A characteristic polynomial for hard-core bosons on an open chain of four sites

The bonds ⟨ij⟩ are 1–2, 2–3, 3–4. N bosons, at most one to a site, have H = Σ [V nᵢnⱼ − t(bᵢ†bⱼ + bⱼ†bᵢ)]. Enclose the lowest eigenvalue E₀ for
  (a) N = 2; t = 2; V = −2 on 2–3 and 3 elsewhere
  (b) N = 2; t = 3 on 2–3 and 1 elsewhere; V = 1 on 2–3 and 3 elsewhere
  (c) N = 2; t = 2; V = −1 on 2–3 and 8 elsewhere
  (d) N = 2; t = 2; V = 4 on 2–3 and −1 elsewhere

Bounds are rounded outwards (lower ones down, upper ones up). Percentages come from the rounded numbers as printed.

(a) No off-diagonal element is positive, so by Perron–Frobenius some ground state is nonnegative and has every symmetry. Up to the site permutation (1 4)(2 3), the amplitudes (with their weights) are ψ₁ on 1100 (2), ψ₂ on 1010 (2), ψ₃ on 1001 (1), ψ₄ on 0110 (1). The weight w counts the configurations that share an amplitude. H is symmetric for the squared norm Σ wψ², and ⟨H⟩ = Σ wψ(Hψ)/Σ wψ². On the amplitudes, H acts as
  (Hψ)₁ = 3ψ₁ − 2ψ₂
  (Hψ)₂ = −2ψ₁ − 2ψ₃ − 2ψ₄
  (Hψ)₃ = −4ψ₂
  (Hψ)₄ = −4ψ₂ − 2ψ₄
The sums of the principal minors, size by size, are 3 − 2 = 1; −4 − 6 − 8 − 8 = −26; −24 − 16 + 16 = −24; 48. So q(x) = det(x − H) = x⁴ − x³ − 26x² + 24x + 48 = (x − 2)(x + 1)(x² − 24). The lowest root is E₀ = −2√6 ≈ −4.8990.

(b) Now
  (Hψ)₁ = 3ψ₁ − 3ψ₂
  (Hψ)₂ = −3ψ₁ − ψ₃ − ψ₄
  (Hψ)₃ = −2ψ₂
  (Hψ)₄ = −2ψ₂ + ψ₄
The minors add to 3 + 1 = 4; −9 + 3 − 2 − 2 = −10; −6 − 15 − 2 = −23; −6. So q(x) = x⁴ − 4x³ − 10x² + 23x − 6.

Expand about a whole number just below the spectrum: q(−3 + u) = u⁴ − 16u³ + 80u² − 133u + 24. The roots u are real because H is Hermitian, and positive because the signs alternate. With cₖ the coefficient of uᵏ, Σ 1/u = −c₁/c₀ and Σ 1/u² = (c₁² − 2c₀c₂)/c₀², and each sum exceeds the term of the lowest root. Σ 1/u = 133/24 gives E₀ ≥ −2.8196 (Newton's step), and Σ 1/u² = (133² − 2·24·80)/24² gives E₀ ≥ −3 + 24/√13849 ≥ −2.7961. The quotient of the sums is a weighted mean of the roots, so E₀ ≤ −3 + 133·24/13849 ≤ −2.7695. The trial state ψ = (2, 4, 3, 2) has Hψ = (−6, −11, −8, −6) and ⟨H⟩ = (−24 − 88 − 24 − 12)/(8 + 32 + 9 + 4) = −148/53 ≤ −2.7924.

Hence −2.7961 ≤ E₀ ≤ −2.7924, a gap of 0.13% of the trial energy's depth below the best unsymmetrized configuration (at 0). Numerically (uncertified) E₀ ≈ −2.79538, so the upper bound has 81% of the slack.

(c) Now
  (Hψ)₁ = 8ψ₁ − 2ψ₂
  (Hψ)₂ = −2ψ₁ − 2ψ₃ − 2ψ₄
  (Hψ)₃ = −4ψ₂
  (Hψ)₄ = −4ψ₂ − ψ₄
The minors add to 8 − 1 = 7; −4 − 8 − 8 − 8 = −28; −64 − 60 + 8 = −116; 64. So q(x) = x⁴ − 7x³ − 28x² + 116x + 64.

Now q(−5 + u) = u⁴ − 27u³ + 227u² − 629u + 284. Σ 1/u = 629/284 gives E₀ ≥ −4.5485, and Σ 1/u² = (629² − 2·284·227)/284² gives E₀ ≥ −5 + 284/√266705 ≥ −4.4501. Their quotient gives E₀ ≤ −5 + 629·284/266705 ≤ −4.3302. The trial state ψ = (1, 6, 5, 7) has Hψ = (−4, −26, −24, −31) and ⟨H⟩ = (−8 − 312 − 120 − 217)/(2 + 72 + 25 + 49) = −657/148 ≤ −4.4391.

Hence −4.4501 ≤ E₀ ≤ −4.4391, a gap of 0.32% of the trial energy's depth below the best unsymmetrized configuration (at −1). Numerically E₀ ≈ −4.4442, so the lower bound has 54% of the slack.

(d) Now
  (Hψ)₁ = −ψ₁ − 2ψ₂
  (Hψ)₂ = −2ψ₁ − 2ψ₃ − 2ψ₄
  (Hψ)₃ = −4ψ₂
  (Hψ)₄ = −4ψ₂ + 4ψ₄
The minors add to −1 + 4 = 3; −4 − 4 − 8 − 8 = −24; 8 − 8 − 32 = −32; 32. So q(x) = x⁴ − 3x³ − 24x² + 32x + 32.

Now q(−5 + u) = u⁴ − 23u³ + 171u² − 453u + 272. Σ 1/u = 453/272 gives E₀ ≥ −4.3996, and Σ 1/u² = (453² − 2·272·171)/272² gives E₀ ≥ −5 + 272/√112185 ≥ −4.1880. Their quotient gives E₀ ≤ −5 + 453·272/112185 ≤ −3.9016. The trial state ψ = (4, 6, 6, 3) has Hψ = (−16, −26, −24, −12) and ⟨H⟩ = (−128 − 312 − 144 − 36)/(32 + 72 + 36 + 9) = −620/149 ≤ −4.1610.

Hence −4.1880 ≤ E₀ ≤ −4.1610, a gap of 0.85% of the trial energy's depth below the best unsymmetrized configuration (at −1). Numerically E₀ ≈ −4.1647, so the lower bound has 86% of the slack.